Sobolev-type inequalities for a quadratic-plus-cubic potential in two dimensions

(a) A particle in two dimensions has H = −∇² + V with V = r³/2 + r²/4 (ħ²/2m = 1). E₀ is its lowest energy with angular momentum ℓ = 3. Bound E₀ from below by integrals over the classically allowed region.
(b) As in (a), with V = r³ + r²/4.
(c) As in (a), with V = 4r³ + r²/4.

Bounds are rounded outwards (lower ones down, upper ones up), and integrals are rounded up. Gaps and percentages come from the rounded numbers as printed.

(a) Writing ψ = r³e^(3iθ)f(r) makes f a radial function in 8 dimensions, with ∇²f = f″ + 7f′/r and weight r⁷.

On the line, a well −v binds with energy at most κ², where κ^(2p − 1) = Cₚ∫vᵖ, C₁ = 1/2, C₂ = 3/16 and C₃ = 5/36 (Keller's sharp form of Sobolev's inequality). In the variable ln r, H ≥ μ says that the well r²(μ − V) binds with κ ≤ 3. V increases, so for μ = V(R) it is enough that Cₚ∫r^(2p − 1)(μ − V)ᵖ dr over (0, R) is at most 3^(2p − 1).

With r = Rs, μ − V = a(1 − s³) + b(1 − s²), where a = R³/2 and b = R²/4. Let Iₚ = ∫r^(2p − 1)(μ − V)ᵖ over (0, R).

I₁ = R²(3a/10 + b/4) = 3R⁵/20 + R⁴/16. At R = 2, with each term rounded up, that is at most 4.8 + 1 = 5.8, within the allowed 6, so E₀ ≥ (1/2)·2³ + (1/4)·2² = 5.

I₂ = R⁴(9a²/140 + 13ab/126 + b²/24) = 9R¹⁰/560 + 13R⁹/1008 + R⁸/384. At R = 2.4, with each term rounded up, that is at most 101.9 + 34.1 + 2.9 = 138.9, within the allowed 144, so E₀ ≥ (1/2)·2.4³ + (1/4)·2.4² = 1044/125 = 8.352.

I₃ = R⁶(a³/60 + 73a²b/1848 + 269ab²/8580 + b³/120) = R¹⁵/480 + 73R¹⁴/29568 + 269R¹³/274560 + R¹²/7680. At R = 2.4, with each term rounded up, that is at most 1052 + 520 + 86 + 5 = 1663, within the allowed 8748/5, so E₀ ≥ (1/2)·2.4³ + (1/4)·2.4² = 1044/125 = 8.352.

Upper bound. The mean energy of any trial state is at least E₀. The state f = e^(−a²r²/2) has ⟨rⁿ⁺²⟩/⟨rⁿ⟩ = (n + 8)/(2a²) and ⟨r⟩ = 35√π/(32a), and kinetic energy 4a². So ⟨H⟩ = 4a² + 315√π/(128a³) + 1/a², which has a minimum near a = 1.14, and a = 9/8 gives E₀ ≤ 81/16 + 140√π/81 + 64/81 < 8.917.

So 8.352 ≤ E₀ ≤ 8.917, a gap of 6.3% of the height above the bottom of the well. Numerically (uncertified) E₀ ≈ 8.9014. On the same scale the lower bounds 5.000, 8.352 and 8.352 miss it by 44%, 6.2% and 6.2%, and the upper by 0.18%.

(b) With r = Rs, μ − V = a(1 − s³) + b(1 − s²), where a = R³ and b = R²/4.

I₁ = R²(3a/10 + b/4) = 3R⁵/10 + R⁴/16. At R = 1.75, with each term rounded up, that is at most 4.924 + 0.587 = 5.511, within the allowed 6, so E₀ ≥ 1.75³ + (1/4)·1.75² = 49/8 = 6.125.

I₂ = R⁴(9a²/140 + 13ab/126 + b²/24) = 9R¹⁰/140 + 13R⁹/504 + R⁸/384. At R = 2.12, with each term rounded up, that is at most 117.9 + 22.4 + 1.1 = 141.4, within the allowed 144, so E₀ ≥ 2.12³ + (1/4)·2.12² > 10.651.

I₃ = R⁶(a³/60 + 73a²b/1848 + 269ab²/8580 + b³/120) = R¹⁵/60 + 73R¹⁴/7392 + 269R¹³/137280 + R¹²/7680. At R = 2.12, with each term rounded up, that is at most 1309 + 366 + 35 + 2 = 1712, within the allowed 8748/5, so E₀ ≥ 2.12³ + (1/4)·2.12² > 10.651.

Upper bound. The state f = e^(−a²r²/2) has ⟨rⁿ⁺²⟩/⟨rⁿ⟩ = (n + 8)/(2a²) and ⟨r⟩ = 35√π/(32a), and kinetic energy 4a². So ⟨H⟩ = 4a² + 315√π/(64a³) + 1/a², which has a minimum near a = 1.29, and a = 13/10 gives E₀ ≤ 169/25 + 39375√π/17576 + 100/169 < 11.323.

So 10.651 ≤ E₀ ≤ 11.323, a gap of 5.9% of the height above the bottom of the well. Numerically (uncertified) E₀ ≈ 11.3056. On the same scale the lower bounds 6.125, 10.651 and 10.651 miss it by 46%, 5.8% and 5.8%, and the upper by 0.15%.

(c) With r = Rs, μ − V = a(1 − s³) + b(1 − s²), where a = 4R³ and b = R²/4.

I₁ = R²(3a/10 + b/4) = 6R⁵/5 + R⁴/16. At R = 1.35, with each term rounded up, that is at most 5.381 + 0.208 = 5.589, within the allowed 6, so E₀ ≥ 4·1.35³ + (1/4)·1.35² = 82377/8000 > 10.29.

I₂ = R⁴(9a²/140 + 13ab/126 + b²/24) = 36R¹⁰/35 + 13R⁹/126 + R⁸/384. At R = 1.625, with each term rounded up, that is at most 132.1 + 8.2 + 0.2 = 140.5, within the allowed 144, so E₀ ≥ 4·1.625³ + (1/4)·1.625² = 4563/256 > 17.82.

I₃ = R⁶(a³/60 + 73a²b/1848 + 269ab²/8580 + b³/120) = 16R¹⁵/15 + 73R¹⁴/462 + 269R¹³/34320 + R¹²/7680. At R = 1.625, with each term rounded up, that is at most 1552 + 142 + 5 + 1 = 1700, within the allowed 8748/5, so E₀ ≥ 4·1.625³ + (1/4)·1.625² = 4563/256 > 17.82.

Upper bound. The state f = e^(−a²r²/2) has ⟨rⁿ⁺²⟩/⟨rⁿ⟩ = (n + 8)/(2a²) and ⟨r⟩ = 35√π/(32a), and kinetic energy 4a². So ⟨H⟩ = 4a² + 315√π/(16a³) + 1/a², which has a minimum near a = 1.68, and a = 5/3 gives E₀ ≤ 100/9 + 1701√π/400 + 9/25 < 19.01.

So 17.82 ≤ E₀ ≤ 19.01, a gap of 6.3% of the height above the bottom of the well. Numerically (uncertified) E₀ ≈ 18.973. On the same scale the lower bounds 10.29, 17.82 and 17.82 miss it by 46%, 6.1% and 6.1%, and the upper by 0.20%.